Free energy of the spin-½ transverse-field Ising antiferromagnet on the triangular lattice with two types of bond at T = 2

The infinite triangular lattice has a site at each integer (x,y). Sites that differ by (1,0) or (0,1) share a bond of type 1, and those that differ by (1,−1) share a bond of type 2. Each site has Pauli matrices X, Y, Z, and H is the sum of XᵢXⱼ over bonds of type 1, (1/2) XᵢXⱼ over bonds of type 2 and −3 Zᵢ over sites. Bound f = −T ln tr e^(−H/T) per site.

Bounds are rounded outwards (lower ones down, upper ones up). Gaps and their scale Δ come from the printed numbers, and Δ is rounded up.

Cover the lattice with copies of a tile of N sites. The product of their Gibbs states gives Nf ≤ −T ln tr e^(−H_tile/T) + ⟨cut bonds⟩ (Gibbs–Bogoliubov). For a lower bound, put bonds related by H's symmetries in one class, and divide each coupling in the tile by the share of its class that the tiles keep. H is then the mean of that tiling's symmetric images, and as f is concave in H, Nf is at least the scaled tile's free energy.

The tile 1 = (0,0), 2 = (0,1), repeated by (1,0) and (0,2), has these levels.
even number of ↓: on ↑↑, ↓↓, [−6, 1; 1, 6] gives −√37, √37
odd number of ↓: on ↑↓, ↓↑, [0, 1; 1, 0] gives −1, 1
The trace is e^(3.04138) + e^(1/2) + e^(−1/2) + e^(−3.04) ≈ 23.237, and the cut bonds average zero, so f ≤ −3.1457. It lacks a class of bond, and so gives no lower bound.

The tile 1 = (0,−1), 2 = (−1,0), 3 = (0,0), repeated by (3,0) and (1,1), has these levels.
even number of ↓: on ↑↑↑, ↑↓↓, ↓↑↓, ↓↓↑, [−9, 1, 1, 1/2; 1, 3, 1/2, 1; 1, 1/2, 3, 1; 1/2, 1, 1, 3] gives −9.168, 1.838, 5/2, 4.830
odd number of ↓: on ↑↑↓, ↑↓↑, ↓↑↑, ↓↓↓, [−3, 1, 1, 1/2; 1, −3, 1/2, 1; 1, 1/2, −3, 1; 1/2, 1, 1, 9] gives (5 − 6√5)/2, −7/2, −3/2, (5 + 6√5)/2
With them unrounded, the trace is e^(4.584) + e^(2.10) + e^(7/4) + e^(3/4) + e^(−0.92) + … ≈ 114.74, so f ≤ −3.1617. Scaling 1–2, 1–3, 2–3 by 3 makes the trace e^(5.1143) + e^(3.370) + e^(9/4) + e^(0.16) + e^(−0.07) + … ≈ 207.54, so f ≥ −3.5569.

The tile 1 = (−1,0), 2 = (0,0), 3 = (−1,1), 4 = (0,1), repeated by (2,0) and (0,2), has these levels.
even number of ↓: −12.326, −2.548, −1/2 (×2), −0.002, 1/2, 2.966, 12.411
odd number of ↓: the characteristic polynomial has the factor 8E³ + 28E² − 578E − 2311, and the levels are −8.018, −13/2, −√145/2, −4.155, 9/2, 11/2, √145/2, 8.672
With them unrounded, the trace is e^(6.163) + e^(4.01) + e^(13/4) + e^(3.01) + e^(2.08) + … ≈ 592.5, so f ≤ −3.1921. Scaling 1–2, 1–3, 2–4, 3–4 by 2 and 2–3 by 4 makes the trace e^(6.618) + e^(4.92) + e^(4) + e^(3.16) + e^(2.31) + … ≈ 986.0, so f ≥ −3.4469.

These are the bounds from the tiles found to keep the most squared coupling, with times that leave out that search.
N | bonds kept | f ≥ | f ≤ | time
2 | 1 of 6 | – | −3.1457 | <0.01 s
3 | 3 of 9 | −3.5569 | −3.1617 | <0.01 s
4 | 5 of 12 | −3.4469 | −3.1921 | <0.01 s
5 | 7 of 15 | −3.4520 | −3.1929 | <0.01 s
6 | 9 of 18 | −3.4071 | −3.2080 | 0.01 s
7 | 12 of 21 | −3.4124 | −3.2066 | 0.02 s
8 | 14 of 24 | −3.3899 | −3.2162 | 0.03 s
9 | 16 of 27 | −3.3726 | −3.2237 | 0.1 s
10 | 19 of 30 | −3.3796 | −3.2212 | 0.4 s

Now order the sites by y, then x. Give each a shield, a few earlier sites, and let h be its bonds to earlier sites plus its field. By strong subadditivity, f is at least the mean over sites of ⟨h⟩ − T[S(site and shield) − S(shield)]. Each term alone is at least −T ln λmax(R), where R is e^(−h/T) traced over the site.
(0,0) has the earlier neighbours (−1,0), (1,−1), (0,−1), and R has eigenvalues 4.794 (×4), 5.537 (×2), 7.189 (×2). Its shield then grows by (2,−1), (3,−1).
So −2 ln(7.189) gives f ≥ −3.95. The Markov entropy decomposition instead minimizes that mean over density matrices that agree wherever their images under H's symmetries overlap, with shields grown to k sites. Its gap to the best tiling's f ≤ −3.2237 is given relative to Δ = 1.91, the most that the best lower bound lets f lie below −T ln 2.
k | unknown averages | f ≥ | gap/Δ | time
3 | 37 | −3.3088 | 4.5% | 0.05 s
4 | 208 | −3.2957 | 3.8% | 0.3 s
5 | 914 | −3.2949 | 3.7% | 7 s

These are some uncertified averages in the density matrices that attain those bounds, with a dash where none of them holds the sites.
average | k = 3 | k = 4 | k = 5
⟨XX⟩ on (0,0), (1,0) | −0.178 | −0.193 | −0.192
⟨XX⟩ on (0,0), (1,−1) | −0.092 | −0.014 | −0.009
⟨Z⟩ on (0,0) | 0.834 | 0.838 | 0.839
⟨XX⟩ on (0,0), (2,−1) | 0.366 | 0.072 | 0.049
⟨XX⟩ on (−1,0), (2,−1) | – | −0.190 | −0.033
⟨XX⟩ on (0,−1), (2,−1) | – | −0.001 | −0.061

For comparison, the high-temperature series −T ln 2 − (45/8)T⁻¹ + T⁻² + (779/64)T⁻³ is no bound. It is set beside the bounds on f here.
T | k = 4 ≥ | tiles ≤ | series
8 | −6.216 | −6.172 | −6.209
4 | −3.987 | −3.923 | −3.926
2 | −3.296 | −3.223 | −2.427
1 | −3.203 | −3.114 | 6.854
1/2 | −3.227 | −3.109 | 89.778